An electron in a layer with image forces and a magnetic field: hypervirial bounds

In effective atomic units, H = −½ d²/dz² + 0.25/z + 0.125z² acts in the 1D continuum region 0 < z < 2, with ψ = 0 on both walls. The 1/z term is the repulsion from an image charge. A magnetic field B = 0.5 lies in the plane of the walls, and the momentum along them centres its parabola at z = 0. Use moments of the density to locate E, the second level, and its force on the wall at z = R = 2, meaning −∂E/∂R at fixed potential.

Bounds, including intermediate ones, are rounded outwards (lower ones down, upper ones up). Gaps come from the printed numbers.

With z = 2x and e = 8E, u = ψ obeys −u″ + Qu = eu, where Q = 1/x + 4x². Let ∫u² dx = 1 and w = u′(1)². For g(0) = 0, the commutator with g∂ + ∂g gives ⟨Dg⟩ = g(1)w, where Dg = ½g‴ + 2(e − Q)g′ − Q′g. So
  g = x: w = 2e − ⟨1/x⟩ − 16⟨x²⟩
  g = x²: w = 4e⟨x⟩ − 3 − 24⟨x³⟩
  g = x³: w = 6e⟨x²⟩ + 3 − 5⟨x⟩ − 32⟨x⁴⟩
  g = x⁴: w = 8e⟨x³⟩ + 12⟨x⟩ − 7⟨x²⟩ − 40⟨x⁵⟩
  g = x⁵: w = 10e⟨x⁴⟩ + 30⟨x²⟩ − 9⟨x³⟩ − 48⟨x⁶⟩
  g = x⁶: w = 12e⟨x⁵⟩ + 60⟨x³⟩ − 11⟨x⁴⟩ − 56⟨x⁷⟩
  g = x⁷: w = 14e⟨x⁶⟩ + 105⟨x⁴⟩ − 13⟨x⁵⟩ − 64⟨x⁸⟩
  g = x⁸: w = 16e⟨x⁷⟩ + 168⟨x⁵⟩ − 15⟨x⁶⟩ − 72⟨x⁹⟩
If Dg > 0 inside and g(1) ≤ 0, the two sides have opposite signs, so no level has that e. Dg is linear in e, so checking two energies excludes all between. The windows below are placed knowing the levels, from local-energy bounds.

g = −x − 10x² + 6x³ + 176x⁴ − 440x⁵ + 382x⁶ − 113x⁷ has g(1) = 0 and
  x·Dg = e(−2x − 40x² + 36x³ + 1408x⁴ − 4400x⁵ + 4584x⁶ − 1582x⁷) + 1 + 48x + 2082x² − 14416x³ + 27120x⁴ − 16259x⁵ − 5571x⁶ + 21120x⁷ − 21392x⁸ + 7232x⁹.
At e = 21 that is 1 + 6x + 1242x² − 13660x³ + 56688x⁴ − 108659x⁵ + 90693x⁶ − 12102x⁷ − 21392x⁸ + 7232x⁹, which stays above 0.9 on 0 < x < 1, coming closest near x = 0.
At e = 27 that is 1 − 6x + 1002x² − 13444x³ + 65136x⁴ − 135059x⁵ + 118197x⁶ − 21594x⁷ − 21392x⁸ + 7232x⁹, which stays above 0.56 on 0 < x < 1, coming closest near x = 0.20.
This excludes 21 ≤ e ≤ 27.

g = −x − 23x² − 4x³ + 330x⁴ − 2503x⁶ + 4757x⁷ − 3469x⁸ + 913x⁹ has g(1) = 0 and
  x·Dg = e(−2x − 92x² − 24x³ + 2640x⁴ − 30036x⁶ + 66598x⁷ − 55504x⁸ + 16434x⁹) + 1 + 57x + 3980x² − 2294x³ − 149628x⁴ + 527146x⁵ − 657833x⁶ + 282111x⁷ + 124647x⁸ − 304448x⁹ + 249768x¹⁰ − 73040x¹¹.
At e = 30 that is 1 − 3x + 1220x² − 3014x³ − 70428x⁴ + 527146x⁵ − 1558913x⁶ + 2280051x⁷ − 1540473x⁸ + 188572x⁹ + 249768x¹⁰ − 73040x¹¹, which stays above 0.99 on 0 < x < 1, coming closest near x = 0.001.
At e = 35 that is 1 − 13x + 760x² − 3134x³ − 57228x⁴ + 527146x⁵ − 1709093x⁶ + 2613041x⁷ − 1817993x⁸ + 270742x⁹ + 249768x¹⁰ − 73040x¹¹, which stays above 0.37 on 0 < x < 1, coming closest near x = 0.19.
This excludes 30 ≤ e ≤ 35.

Local-energy bounds show that the second level is the only one between e = 35 and 69, with the next Δ ≈ 49.8 higher. For each degree of g, linear programs extend chains of excluded windows inwards from those two values until the steps become small, each aimed part of the way to the known level and checked exactly. On what is left, any g with g(1) = 1 puts w between the extremes of Dg.
degree | new windows | e ≥ | e ≤ | gap/Δ | w ≥ | w ≤ | seconds
4 | 0 | 35 | 69 | 0.68 | – | – | 0.05
6 | 0 | 35 | 69 | 0.68 | – | – | 0.06
8 | 0 | 35 | 69 | 0.68 | – | – | 0.08
10 | 4 | 39 | 69 | 0.60 | – | – | 0.2
12 | 21 | 41.8 | 44.6 | 0.056 | 72.9 | 81.0 | 0.7
14 | 24 | 43.15 | 43.90 | 0.015 | 77.2 | 79.6 | 0.9
16 | 8 | 43.25 | 43.87 | 0.012 | 77.6 | 79.6 | 0.6
The best of these give 5.406 ≤ E ≤ 5.484, and the force w/(2R³) = w/16 lies between 4.85 and 4.98.

The eigenfunction has e ≈ 43.85, ⟨1/x⟩ ≈ 3.052, ⟨x⟩ ≈ 0.5020 and ⟨x²⟩ ≈ 0.3217 (uncertified), so the first relation reads w ≈ 87.70 − 3.05 − 5.15 ≈ 79.5.